Stretching zero-point energy of fluoroethylene

Consider the 5 bonds of fluoroethylene (SMILES C=CF), leaving out all other motion: 1 is C–F (1.338 Å, a = 2.09 Å⁻¹); 2 is C–C (1.328 Å, a = 1.86 Å⁻¹); 3 is C–H (1.095 Å, a = 1.91 Å⁻¹); 4 is C–H (1.092 Å, a = 1.91 Å⁻¹); 5 is C–H (1.091 Å, a = 1.9 Å⁻¹). With Δrᵢ a bond's extension and aᵢ its Morse parameter, let xᵢ = aᵢΔrᵢ ∈ ℝ, pᵢ = −i∂/∂xᵢ and yᵢ = 1 − exp(−xᵢ). Wilson's kinetic matrix and B3LYP/def2-SVP force constants, rounded and without couplings under 0.4%, give symmetric matrices g and f. In cm⁻¹, H = p·gp + y·fy, with

p·gp = 10p₁² + 9.72p₂² + 66.1(p₃² + p₄²) + 65.5p₅² − 5.9p₁p₂ − 4.2p₁p₃ − 5.7p₂p₃ − 5.2p₂p₄ − 4.9p₂p₅ − 5p₄p₅,
y·fy = 39000y₁² + 74000y₂² + 38500y₃² + 39200y₄² + 39900y₅² + 7600y₁y₂ + 2700y₁y₃ + 810y₂y₃ + 470y₂y₄.

Bound its lowest eigenvalue E. All claims are about this model, not about experiment.

Bounds, including any figure marked "at least", are rounded outwards (lower ones down, upper ones up); within lower bounds, ε and d·η/2 are rounded up, and the bonds' energies down. The percentages below come from the printed numbers.

Uncoupled, each bond would be a Morse oscillator with energy √(gᵢᵢfᵢᵢ) − gᵢᵢ/4, in all 622.000 + 845.674 + 1578.734 + 1593.171 + 1600.242 = 6239.821. Since |2gᵢⱼpᵢpⱼ| ≤ ε(gᵢᵢpᵢ² + gⱼⱼpⱼ²) for ε = |gᵢⱼ|/√(gᵢᵢgⱼⱼ), and likewise for f, paying for the cross terms leaves the shares (0.618, 0.386, 0.805, 0.859, 0.864) of the gᵢᵢ and (0.894, 0.916, 0.957, 0.995, 1) of the fᵢᵢ. So E ≥ 462.64 + 503.36 + 1386.88 + 1473.97 + 1488.52 = 5315.37, and with one quantum in bond 1 the next level is at least 6231.39.

Completing a square with any vector field F(x) gives p·gp ≥ div F − F·g⁻¹F. Take F = N(y − η) for a matrix N with diagonal d, so that div F = Σdᵢ(1 − yᵢ), and put η = f⁻¹d/2. What remains is a quadratic form, and

E ≥ tr N − d·η/2 whenever f − Nᵀg⁻¹N ⪰ 0.

For N = diag(481.9, 562.5, 1479.9, 1503.5, 1512.2) that matrix has the pivots 13100, 33900, 3010, 3110, 6.98, and E ≥ 5540 − 44.99. The choice N = √(gf) makes the matrix vanish. Its trace is half the sum of the harmonic frequencies 1151.2, 1697.5, 3172.5, 3198.4, 3287.5, which before their rounding is at least 6253.51. It has d = (606.98, 830.13, 1592.82, 1608.23, 1615.35) and η = (0.00658, 0.00509, 0.0204, 0.0205, 0.0202), whose unrounded values give d·η/2 ≤ 53.18.

From above, take the product of exp(−bᵢ(1 − mᵢ)xᵢ + bᵢyᵢ), with b = (62.45, 87.25, 24.13, 24.35, 24.68) and means ⟨y⟩ = m = (0.00679, 0.0052, 0.0204, 0.0205, 0.0203). Its energy is 3093.32 (kinetic) + 3093.85 (variances) + 53.52 (m·fm). Ritz's method multiplies it by polynomials in y. Each distance below is to the best opposite bound, 6200.436 or 6200.463, relative to the anharmonic correction 53.18.

method | bound | distance | time
N diagonal | ≥ 5495.01 | 1330% | 20 ms
N on bonds that meet (17 entries) | ≥ 6197.0 | 6.5% | 30 ms
N full (25 entries) | ≥ 6200.33 | 0.25% | 8 ms
degree 0 (1 function) | ≤ 6240.7 | 76% | 30 ms
degree 2 (21 functions) | ≤ 6201.8 | 2.6% | 30 ms
degree 4 (126 functions) | ≤ 6200.513 | 0.14% | 50 ms
degree 6 (462 functions) | ≤ 6200.465 | 0.055% | 60 ms
degree 8 (1287 functions) | ≤ 6200.463 | 0.051% | 90 ms

Temple's inequality, with the variance 0.8049 at degree 8 and the next level's bound 6231.39, gives E ≥ 6200.436. That beats the full N. So 6200.436 ≤ E ≤ 6200.463 for fluoroethylene, and the uncoupled value is too high by at least 39.

Forcing some entries of N to zero, and maximizing its trace again, shows what the 5 kinds of pair with the largest |NᵢⱼNⱼᵢ| are worth; the loss is the fall in the lower bound. Couplings are relative to the geometric mean of the diagonal, and the correlation of the y's is the Ritz state's.

pairs | bonds | in g | in f | correlation | loss
(1,2) | C–F, C–C | −0.299 | 0.071 | −0.189 | 170
(2,3) | C–C, C–H | −0.112 | 0.008 | −0.057 | 120
(2,5) | C–C, C–H | −0.097 | 0 | −0.047 | 99
(2,4) | C–C, C–H | −0.103 | 0.004 | −0.052 | 100
(4,5) | C–H, C–H | −0.038 | 0 | −0.019 | 61

For other masses, recalculate the full N, and the Ritz value at degree 8 with b and m adapted to the new g. A deuteron on bond 3 makes g₃₃ = 35.61 and 5778.60 ≤ E ≤ 5778.75. A deuteron on bond 4 makes g₄₄ = 35.61 and 5777.13 ≤ E ≤ 5777.28. A deuteron on bond 5 makes g₅₅ = 35.33 and 5776.22 ≤ E ≤ 5776.37. In this model deuterium therefore prefers bond 5 (C–H), by at least 0.76 cm⁻¹.

Gaps and ratios use the printed bounds unless stated. Intermediate decimals and uncertified values are each rounded from full precision. The final lower bound is from Temple's inequality.